Ising model on the pyrochlore lattice, with J₁, J₃, J₃′ and J₄

The infinite pyrochlore lattice has sites (0,0,0), (1,1,0), (1,0,1), (0,1,1), repeated with periods (2,2,0), (2,0,2) and (0,2,2), with metric R² = x² + y² + z². Each site has a spin σ = ±1, and H = Σ J σᵢσⱼ, counting each pair once, with couplings labelled by symmetry class.

class | R² | example | pairs per site
1 | 2 | (0,0,0) to (1,1,0) | 3
3 | 8 | (0,0,0) to (−2,2,0), no site at its midpoint | 3
3′ | 8 | (0,0,0) to (2,2,0), a site at its midpoint | 3
4 | 10 | (0,0,0) to (−3,1,0) | 6

Bound the ground-state energy per site, E₀, for (J₁, J₃, J₃′, J₄) = (5, 1, −1, −1), (−1, 1, 1, −1), (−3, 1, −1, 1), (4, −1, 1, −1), (4, 1, 1, 2), (5, 1, 2, −1), (−4, 3, 2, 2) and (−8, 3, 6, 5).

With spatial averages C = ⟨σᵢσⱼ⟩, the energy per site is E = 3J₁C₁ + 3J₃C₃ + 3J₃′C₃′ + 6J₄C₄. An inequality that holds in every state of a small cluster can be averaged over all the cluster's symmetry images. That makes it a linear constraint on these moments in any configuration, periodic or not. Below, a, b, c, … are the values on a cluster's sites, in order, and brackets give the classes of their pairs. Each step adds a constraint that the last optimum violates, and minimizes E again. The steps were picked from a wider search, with the final certificate known.

For (5, 1, −1, −1), E = 15C₁ + 3C₃ − 3C₃′ − 6C₄. Term by term, E ≥ −27 at the moments (C₁, C₃, C₃′, C₄) = (−1, −1, 1, 1).
On the equilateral triangle a (0,0,0), b (1,1,0), c (1,0,1) [all pairs in class 1], ⟨(a+b+c)²⟩ = 3 + 6C₁ ≥ 1, as the sum is odd, so L₁ = 1 + 3C₁ ≥ 0. It was −2 at the last optimum; now linear programming gives E ≥ −17 at (−1/3, −1, 1, 1).
On the triangle a (0,0,0), b (−3,1,0), c (0,1,1) [ac in class 1; ab, bc in 4], (a−b+c)² ≥ 1 gives L₂ = 1 + C₁ − 2C₄ ≥ 0. It was −4/3; now E ≥ −13 at (−1/3, −1, 1, 1/3).
On (0,0,0), (2,2,0), (2,0,2) [bc in 3; ab, ac in 3′], (b+c−a)² ≥ 1 gives L₃ = 1 + C₃ − 2C₃′ ≥ 0. It was −2; now E ≥ −10 at (−1/3, −1, 0, 1/3).
On (0,0,0), (−2,2,0), (−2,0,2) [all pairs in class 3], (a+b+c)² ≥ 1 gives L₄ = 1 + 3C₃ ≥ 0. It was −2; now E ≥ −9 at (−1/3, −1/3, 1/3, 1/3).
The certificate is E + 9 = 4L₁ + 3L₂ + (3/2)L₃ + (1/2)L₄, in which no term is negative. From above, a search of periodic cells suggests σ = −1 only at (0,0,0), (1,5,0), (1,0,1), (3,2,1), (2,3,1), (0,5,1), (0,2,2), (1,3,2), with periods (2,0,2), (2,4,−2), (−2,4,2) (16-site cell). Per cell 32 of 48, 32 of 48, 16 of 48 and 32 of 96 pairs are antiparallel, which matches the optimum, so E₀ = −9.
Relative to the ordering energy (a uniformly random configuration’s energy minus this one’s), 9, the gap went 200%, 89%, 44%, 11%, 0, and dropping one constraint reopens it to 89% (L₁), 44% (L₂), 22% (L₃) or 11% (L₄). For general couplings the multipliers are J₁ + J₄ on L₁, −3J₄ on L₂, −3J₃′/2 on L₃ and (2J₃ + J₃′)/2 on L₄. Varying J₃ alone, the proof holds for J₃ ≥ 1/2.

For (−1, 1, 1, −1), E = −3C₁ + 3C₃ + 3C₃′ − 6C₄. With L₁ to L₄, E ≥ −13 at (1, −1/3, −1, 1).
On (3,−1,0), (0,0,0), (1,1,0) [bc in 1; ac in 3; ab in 4], (a−b+c)² ≥ 1 gives L₅ = 1 − C₁ + C₃ − C₄ ≥ 0. It was −4/3; now E ≥ −9 at (1, 1, −1, 1).
On (3,−1,0), (0,0,0), (2,2,0) [bc in 3′; ab, ac in 4], (b+c−a)² ≥ 1 gives L₆ = 1 + C₃′ − 2C₄ ≥ 0. It was −2; now E ≥ −6 at (1, 0, −1, 0).
On the sites of L₃, (a+b+c)² ≥ 1 gives L₇ = 1 + C₃ + 2C₃′ ≥ 0. It was −1; now E ≥ −27/5 at (1, 1/5, −3/5, 1/5).
On (0,0,0), (1,1,0), (2,2,0) [ab, bc in 1; ac in 3′], (a−b+c)² ≥ 1 gives L₈ = 1 − 2C₁ + C₃′ ≥ 0. It was −8/5; now E ≥ −5 at (1/3, −1/3, −1/3, 1/3).
The certificate is E + 5 = (1/2)L₄ + (3/2)L₅ + (9/4)L₆ + (3/4)L₈. Take σ = −1 only where y ≡ 0, 1 mod 4 (8-site cell). Per cell 8 of 24, 16 of 24, 16 of 24 and 16 of 48 pairs are antiparallel, which matches the optimum, so E₀ = −5.
Relative to the ordering energy, 5, the gap went 160%, 80%, 20%, 8.0%, 0, and dropping one constraint reopens it to 20% (L₅), 25% (L₆) or 8.0% (L₈). Dropping just L₄ costs nothing. As C₃′ = −1/3 + (1/3)L₄ − L₅ + (1/2)L₆ + (1/2)L₈, any configuration within ε of E₀ has −1/3 − (2/3)ε ≤ C₃′ ≤ −1/3 + (2/3)ε.

For (−3, 1, −1, 1), E = −9C₁ + 3C₃ − 3C₃′ + 6C₄. With L₁ to L₈, E ≥ −15 at (1, 1, 1, −1).
On the sites of L₅, (a+b−c)² ≥ 1 gives L₉ = 1 − C₁ − C₃ + C₄ ≥ 0. It was −2; now E ≥ −12 at (2/3, −1/3, 1/3, −2/3).
On the tetrahedron a (0,1,1), b (0,0,0), c (3,−1,0), d (3,2,1) [ab in 1; bc, cd, da in 4], one of a = b, b ≠ c, c ≠ d, d ≠ a must fail. Their failure rates obey (1 − C₁)/2 + 3(1 + C₄)/2 ≥ 1, or L₁₀ = 2 − C₁ + 3C₄ ≥ 0. It was −2/3; now E ≥ −75/7 at (5/7, −1/7, 3/7, −3/7).
On the tetrahedron a (2,−1,1), b (1,0,1), c (0,0,0), d (−1,−1,0) [ab, bc, cd in 1; da in 4], one of a = b, b = c, c = d, d ≠ a must fail. Their failure rates obey 3(1 − C₁)/2 + (1 + C₄)/2 ≥ 1, or L₁₁ = 2 − 3C₁ + C₄ ≥ 0. It was −4/7; now E ≥ −19/2 at (1/2, −1/3, 1/3, −1/2).
The certificate is E + 19/2 = (3/2)L₃ + (1/2)L₄ + (9/8)L₁₀ + (21/8)L₁₁. Take σ = −1 only at (0,0,0), (1,1,0), (3,3,0), (1,0,1), (0,1,1), (0,2,2), (1,2,3), (0,3,3), with periods (2,0,2), (2,4,−2), (−2,4,2) (16-site cell). Per cell 12 of 48, 32 of 48, 16 of 48 and 72 of 96 pairs are antiparallel, which matches the optimum, so E₀ = −19/2.
Relative to the ordering energy, 19/2, the gap went 58%, 26%, 13%, 0, and dropping one constraint reopens it to 21% (L₃), 11% (L₄), 16% (L₁₀) or 13% (L₁₁). The simpler choice of σ = −1 only where x + y − z ≡ 0, 2 mod 8 (8-site cell) has moments (1/2, 0, 0, −1/2), so the certificate's nonzero terms are L₃ = 1 and L₄ = 1, and it lies (3/2)·1 + (1/2)·1 = 2 above the lower bound.

For (4, −1, 1, −1), E = 12C₁ − 3C₃ + 3C₃′ − 6C₄. With L₁ to L₁₁, E ≥ −10 at (−1/3, 1, −1, 0).
On the sites of L₅, (b+c−a)² ≥ 1 gives L₁₂ = 1 + C₁ − C₃ − C₄ ≥ 0. It was −1/3; now E ≥ −26/3 at (−1/3, 5/9, −7/9, 1/9).
On the sites of L₈, (a+b+c)² ≥ 1 gives L₁₃ = 1 + 2C₁ + C₃′ ≥ 0. It was −4/9; now E ≥ −8 at (−1/3, 1/3, −1/3, 1/3).
On a (3,−1,0), b (0,0,0), c (1,1,0), d (2,2,0), e (1,0,1) [bc, be, cd, ce in 1; ae, de in a further class 2, with R² = 6; ac in 3; bd in 3′; ab, ad in 4], ⟨(b+c+d+e−a)²⟩ = 5 + 8C₁ − 2C₃ + 2C₃′ − 4C₄ ≥ 1, so L₁₄ = 2 + 4C₁ − C₃ + C₃′ − 2C₄ ≥ 0. It was −2/3; now E ≥ −6 at (−1/3, 1, −1/3, −1/3).
The certificate is E + 6 = 3L₁₄. Take σ = −1 only at (0,0,0), (1,1,0), (−2,2,0), (−1,3,0), (1,0,1), (0,1,1), (3,2,1), (2,3,1), (0,−2,2), (−2,0,2), (3,1,2), (1,3,2), (0,−1,3), (−1,0,3), (2,1,3), (1,2,3), with periods (4,4,0), (4,0,4), (0,4,4) (32-site cell). Per cell 48 of 96, 0 of 96, 96 of 96 and 96 of 192 pairs are antiparallel, and the moments are (0, 1, −1, 0), so E₀ = −6.
Relative to the ordering energy, 6, the gap went 67%, 44%, 33%, 0, and dropping one constraint reopens it to 33% (L₁₄). The simpler choice of σ = −1 only at (0,0,0), (0,1,1), (2,0,2), (1,3,2), (3,0,3), (0,3,3), (1,1,4), (1,0,5), with periods (4,0,0), (0,4,0), (2,2,4) (16-site cell) has moments (−1/3, −1/3, −1/3, 0), so the certificate's nonzero term is L₁₄ = 2/3, and it lies 3·(2/3) = 2 above the lower bound.

For (4, 1, 1, 2), E = 12C₁ + 3C₃ + 3C₃′ + 12C₄. With L₁ to L₁₄, E ≥ −46/3 at (−1/3, −1/3, −1/3, −7/9).
On the sites of L₂, (a+b+c)² ≥ 1 gives L₁₅ = 1 + C₁ + 2C₄ ≥ 0. It was −8/9; now E ≥ −10 at (−1/3, −1/3, −1/3, −1/3).
The certificate is E + 10 = 2L₁ + (1/2)L₄ + (3/2)L₇ + 6L₁₅. Take σ = −1 only where 2x + y ≡ 0, 3 mod 4 (8-site cell). Per cell 16 of 24, 16 of 24, 16 of 24 and 32 of 48 pairs are antiparallel, which matches the optimum, so E₀ = −10.
Relative to the ordering energy, 10, the gap went 53%, 0, and dropping one constraint reopens it to 10% (L₄) or 53% (L₁₅). Dropping just L₁ or L₇ costs nothing. For general couplings the multipliers are J₁ − J₄ on L₁, (2J₃ − J₃′)/2 on L₄, 3J₃′/2 on L₇ and 3J₄ on L₁₅. Varying J₃ alone, the proof holds for J₃ ≥ 1/2.

For (5, 1, 2, −1), E = 15C₁ + 3C₃ + 6C₃′ − 6C₄. With L₁ to L₁₅, E ≥ −10 at (−1/3, −1/3, −1/3, 1/3).
On a (3,−1,0), b (0,0,0), c (1,1,0), d (2,2,0), e (1,0,1), f (2,0,2) [bc, be, cd, ce, ef in 1; ae, af, cf, de in 2; ac, df in 3; bd, bf in 3′; ab, ad in 4], ⟨(2b+c+d+e+f−a)²⟩ = 9 + 14C₁ + 8C₃′ − 6C₄ ≥ 1, so L₁₆ = 4 + 7C₁ + 4C₃′ − 3C₄ ≥ 0. It was −2/3; now E ≥ −9 at (−1/3, −1/3, −1/6, 1/3).
On a (0,0,0), b (1,1,0), c (2,2,0), d (1,0,1), e (0,1,1) [ab, ad, ae, bc, bd, be, de in 1; cd, ce in 2; ac in 3′], ⟨(a+b+c+d+e)²⟩ = 5 + 14C₁ + 2C₃′ + 4C₂ ≥ 1, so 2 + 7C₁ + C₃′ + 2C₂ ≥ 0. On a (3,0,−1), b (3,−1,0), c (0,0,0), d (2,2,0), e (2,0,2) [ab in 1; ad, be in 2; de in 3; cd, ce in 3′; ac, ae, bc, bd in 4], ⟨(c+d+e−a−b)²⟩ = 5 + 2C₁ + 2C₃ + 4C₃′ − 8C₄ − 4C₂ ≥ 1, so 2 + C₁ + C₃ + 2C₃′ − 4C₄ − 2C₂ ≥ 0. Adding these two cancels C₂ and leaves L₁₇ = 4 + 8C₁ + C₃ + 3C₃′ − 4C₄ ≥ 0. It was −5/6; now E ≥ −8 at (−1/3, −1/3, −1/3, 0).
The certificate is E + 8 = L₁ + (1/4)L₄ + (3/4)L₇ + (3/2)L₁₇. Take σ = −1 only at (0,0,0), (0,1,1), (2,0,2), (1,3,2), (3,0,3), (0,3,3), (1,1,4), (1,0,5), with periods (4,0,0), (0,4,0), (2,2,4) (16-site cell). Per cell 32 of 48, 32 of 48, 32 of 48 and 48 of 96 pairs are antiparallel, which matches the optimum, so E₀ = −8.
Relative to the ordering energy, 8, the gap went 25%, 13%, 0, and dropping one constraint reopens it to 6.3% (L₄) or 13% (L₁₇). Dropping just L₁ or L₇ costs nothing. As C₄ = (2/3)L₁ − (1/24)L₄ + (3/8)L₇ − (1/4)L₁₇, any configuration within ε of E₀ has −(1/6)ε ≤ C₄ ≤ (2/3)ε.

For (−4, 3, 2, 2), E = −12C₁ + 9C₃ + 6C₃′ + 12C₄. With L₁ to L₁₇, E ≥ −47/3 at (1/3, −1/3, −1/3, −5/9).
On the sites of L₆, (a+b+c)² ≥ 1 gives L₁₈ = 1 + C₃′ + 2C₄ ≥ 0. It was −4/9; now E ≥ −15 at (1/2, −1/3, 0, −1/2).
On (−1,−1,0), (0,0,0), (1,0,1) [ab, bc in 1; ac in 2], (a−b+c)² ≥ 1 gives 1 − 2C₁ + C₂ ≥ 0. On a (3,−1,0), b (0,0,0), c (2,2,0), d (1,0,1), e (2,0,2) [bd, de in 1; ad, ae, cd in 2; ce in 3; bc, be in 3′; ab, ac in 4], ⟨(a+b+c−d+e)²⟩ = 5 − 4C₁ + 2C₃ + 4C₃′ + 4C₄ − 2C₂ ≥ 1, so 2 − 2C₁ + C₃ + 2C₃′ + 2C₄ − C₂ ≥ 0. Adding these two cancels C₂ and leaves L₁₉ = 3 − 4C₁ + C₃ + 2C₃′ + 2C₄ ≥ 0. It was −1/3; now E ≥ −99/7 at (3/7, −1/3, 1/21, −11/21).
On (0,0,0), (−1,3,0), (−3,0,1) [ab, ac in 4; bc in a further class 5, with R² = 14], (a+b+c)² ≥ 1 gives 1 + 2C₄ + C₅ ≥ 0. On a (3,−1,0), b (0,0,0), c (2,2,0), d (1,0,1), e (2,0,2) [bd, de in 1; ad, ae, cd in 2; ce in 3; bc, be in 3′; ab, ac in 4], ⟨(a+b+c−d+e)²⟩ = 5 − 4C₁ + 2C₃ + 4C₃′ + 4C₄ − 2C₂ ≥ 1, so 2 − 2C₁ + C₃ + 2C₃′ + 2C₄ − C₂ ≥ 0. On a (2,0,−2), b (2,−2,0), c (0,0,0), d (1,1,0), e (0,1,1) [cd, ce, de in 1; ad in 2; ab, ac, bc in 3; bd in 4; ae, be in 5], ⟨(a+b+c+d−e)²⟩ = 5 − 2C₁ + 6C₃ + 2C₄ + 2C₂ − 4C₅ ≥ 1, so 2 − C₁ + 3C₃ + C₄ + C₂ − 2C₅ ≥ 0. Adding these three with weights 2, 1 and 1 cancels C₂ and C₅ and leaves L₂₀ = 6 − 3C₁ + 4C₃ + 2C₃′ + 7C₄ ≥ 0. It was −4/21; now E ≥ −14 at (1/2, −1/3, 1/6, −1/2).
The certificate is E + 14 = (5/4)L₄ + (3/4)L₁₀ + (9/4)L₁₉ + (3/4)L₂₀. Take σ = −1 only at (0,0,0), (1,1,0), (2,2,0), (3,3,0), (1,0,1), (0,1,1), (3,2,1), (0,5,1), with periods (2,0,2), (2,4,−2), (−2,4,2) (16-site cell). Per cell 12 of 48, 32 of 48, 20 of 48 and 72 of 96 pairs are antiparallel, which matches the optimum, so E₀ = −14.
Relative to the ordering energy, 14, the gap went 12%, 7.1%, 1.0%, 0, and dropping one constraint reopens it to 7.1% (L₄), 3.2% (L₁₉) or 1.0% (L₂₀). Dropping just L₁₀ costs nothing. For general couplings the multipliers are (8J₃ − 9J₁ − 19J₃′ − 6J₄)/8 on L₄, (6J₄ − 15J₁ − 33J₃′)/8 on L₁₀, (−9J₁ − 3J₃′ − 6J₄)/8 on L₁₉ and (9J₁ + 15J₃′ + 6J₄)/8 on L₂₀. Varying J₃ alone, the proof holds for J₃ ≥ 7/4.

For (−8, 3, 6, 5), E = −24C₁ + 9C₃ + 18C₃′ + 30C₄. With L₁ to L₂₀, E ≥ −699/25 at (11/25, −7/25, 1/25, −13/25).
On a cluster of 18 sites, optimized weights (not listed), checked on all 2¹⁸ states, give L₂₁ = 60 − 53C₁ + 22C₃ + 44C₃′ + 67C₄ ≥ 0. It was −64/25; now E ≥ −27 at (1/2, −1/3, 1/6, −1/2).
The certificate is E + 27 = (15/22)L₁₀ + (6/11)L₁₁ + (9/22)L₂₁. Take σ = −1 only where x + y − z ≡ 0, 2 mod 8 (8-site cell). Per cell 6 of 24, 12 of 24, 12 of 24 and 36 of 48 pairs are antiparallel, and the moments are (1/2, 0, 0, −1/2), so E₀ = −27.
Relative to the ordering energy, 27, the gap went 3.6%, 0, and dropping one constraint reopens it to 0.75% (L₁₀) or 3.6% (L₂₁). Dropping just L₁₁ costs nothing. The simpler choice of σ = −1 only where y ≡ 0 mod 2 (4-site cell) has moments (−1/3, 1, 1, −1/3), so the certificate's nonzero terms are L₁₀ = 4/3, L₁₁ = 8/3 and L₂₁ = 364/3, and it lies (15/22)·(4/3) + (6/11)·(8/3) + (9/22)·(364/3) = 52 above the lower bound.

The searches whose results were kept took 3 s.